Bounds on the magnetization of the Hubbard model on a chain with triangles, four-rings and four sites per cell at n = 5/4

Spin-½ electrons move on an infinite one-dimensional lattice with sites A, B, C and D in each cell. Each cell's bonds, with the far end's cell offset in brackets, are of five types:
  α: A–B, A–C
  β: A–D
  γ: B–C
  δ: A–B(1), C–A(1)
  ζ: B–C(1)
Coordination numbers are 5 for A, 4 for B and C, and 1 for D.

  H = −Σ_bonds t T_ij + Σ_sites U d_i,

with T_ij = Σ_σ (c†_iσ c_jσ + h.c.), n_i = n_i↑ + n_i↓ and d_i = n_i↑ n_i↓. Here t = 1 and U = 12. There are n = 5/4 electrons per site, or 5 per cell. Let m be twice the total Sᶻ per site, and e(m) the lowest energy per site at that m. How large can m be in a ground state, with and without a field term −b m?

Bounds are rounded outwards (lower ones down, upper ones up), and the lines' intercepts down. Percentages come from the printed numbers, and the percentage of saturation is rounded up.

Lower bounds come from Anderson's argument. In a symmetry-averaged state equivalent terms have equal means, so one cell of H − μ Σ n_i − 2bSᶻ has the same mean as any cluster operator h with the same total coefficient for each type of term. That mean is at least the lowest level of h over all particle numbers, or the sum of these if several clusters share h. The equivalent sites are B ~ C. The coefficients are optimized on the sites A0 B0 B1 C1 (I) and A0 B0 C0 D0 (II), and then on A0 B0 C0 D0 A1 B1 C1, there with T_ij and S_i·S_j allowed on further pairs (S_i the spin at i), in 4 s a point. Sites are named by position, so B1 is site B of cell 1. Upper bounds are from matrix-product states of bond dimension up to 56. The gap between the two is given relative to the energy 0.808 that the lowest trial state gains over uncorrelated sites, filled at random so as to minimize just the on-site terms. These have energy 3.000.

At m = 1/12, with sites numbered from 1 as listed, the coefficients on four sites, at μ = 10.55 and b = 0.03, round to
  h on I = −1.48 T_12 − 1.01 T_34 − 2 T_13 − T_24 + 8.41 d_1 + 7.82 d_2 + 10.39 d_3 + 5.13 d_4 − 7.27 n_1 − 6.59 n_2 − 9.4 n_3 − 4.6 n_4 + 0.09 Sᶻ_1 − 0.09 Sᶻ_2 − 0.01 Sᶻ_3 − 0.02 Sᶻ_4.
  h on II = −0.52(T_12 + T_13)/2 − T_14 + 0.01 T_23 + 3.59 d_1 + 0.66(d_2 + d_3)/2 + 12 d_4 − 3.28 n_1 − 0.51(n_2 + n_3)/2 − 10.55 n_4 − 0.15 Sᶻ_1 − 0.06 Sᶻ_4.
With 0, 1, 2, … electrons the lowest levels are about 0.00, −10.93, −19.71, −25.76, −30.33, −30.573, −30.568, −27.89, −23.97 on I; 0.00, −10.72, −14.42, −14.82, −15.073, −15.091, −15.044, −14.52, −12.43 on II. The proved minima give e ≥ [−30.5726 − 15.0911 + 10.55 × 5 + 0.03 × 1/3]/4 ≥ 1.774. A separate certificate, not shown, has less rounded coefficients, and its own minima over all particle numbers give 1.775.

At m = 7/12, the coefficients on four sites, at μ = 11.06 and b = 0.65, round to
  h on I = −1.73 T_12 − 0.97 T_34 − 2 T_13 − T_24 + 9.6 d_1 + 8.9 d_2 + 11.1 d_3 + 3.86 d_4 − 8.99 n_1 − 8.09 n_2 − 10.15 n_3 − 3.71 n_4 − 0.83 Sᶻ_1 − 1.02 Sᶻ_2 − 0.88 Sᶻ_3 − 0.67 Sᶻ_4.
  h on II = −0.27(T_12 + T_13)/2 − T_14 − 0.03 T_23 + 2.4 d_1 + 0.14(d_2 + d_3)/2 + 12 d_4 − 2.07 n_1 − 0.17(n_2 + n_3)/2 − 11.06 n_4 − 0.47 Sᶻ_1 − 0.03(Sᶻ_2 + Sᶻ_3)/2 − 1.3 Sᶻ_4.
The levels are about 0.00, −12.52, −22.22, −29.95, −33.93, −34.513, −34.507, −32.56, −28.42 on I; 0.00, −11.82, −14.03, −14.35, −14.409, −14.413, −14.389, −14.27, −12.06 on II. The proved minima give e ≥ [−34.5132 − 14.4126 + 11.06 × 5 + 0.65 × 7/3]/4 ≥ 1.972. A separate certificate with less rounded coefficients gives 1.974.

The table's other lower bounds, including all those on 7 sites, come from separate certificates that are not shown. Unless stated otherwise, what follows uses the better lower bound in each row. Full polarization is m = 3/4. Each certificate holds at every m, as a line of slope b below e(m).
m | lower bound, 4 sites | lower bound, 7 sites | upper bound | gap | the better bound's line
0 | 1.774 | 1.934 | 2.192 | 32% | 1.934
1/12 | 1.775 | 1.934 | 2.196 | 32% | 1.933 + 0.001m
1/4 | 1.795 | 1.936 | 2.204 | 33% | 1.811 + 0.499m
5/12 | 1.869 | 2.058 | 2.243 | 23% | 1.734 + 0.777m
1/2 | 1.921 | 2.123 | 2.275 | 19% | 1.731 + 0.784m
7/12 | 1.974 | 2.188 | 2.314 | 16% | 1.727 + 0.789m
3/4 | 2.092 | 2.321 | 2.403 | 10% | –
At full polarization any large enough b will do, so no line is listed.

Without a field, no line may lie above a trial energy at the ground state's m. Here the state with m = 0 reaches 2.192, so m ≤ (2.192 − 1.731)/0.784 ≤ 0.59. That is 79% of saturation at most. By convexity and spin reversal e(0) is the minimum, so full polarization costs at least 2.321 − 2.192 = 0.129 and at most 2.403 − 1.934 = 0.469 per site. To beat the state with m = 1/4, saturation needs b ≥ (2.321 − 2.204)/0.5 ≥ 0.234.

In a field, m minimizes e − bm. A line a + sm and a trial value Φ of e − bm then require a + (s − b)m ≤ Φ.
  At b = 0.2 the state with m = 1/4 reaches 2.154, so m ≤ (2.154 − 1.731)/(0.784 − 0.2) ≤ 0.73.
  At b = 0.3, 0.5 or 0.6 the table's lines give no useful limit on m.

Convexity also brackets the field that holds a given m between chords (lower limits under 0.01 are left out):
  m = 1/12: b ≤ (2.403 − 1.934)/(2/3) ≤ 0.71
  m = 1/4: b ≤ (2.403 − 1.936)/0.5 ≤ 0.94
  m = 5/12: b ≤ (2.403 − 2.058)/(1/3) ≤ 1.04
  m = 1/2: b ≤ (2.403 − 2.123)/0.25 ≤ 1.12
  m = 7/12: b ≤ (2.403 − 2.188)/(1/6) ≤ 1.29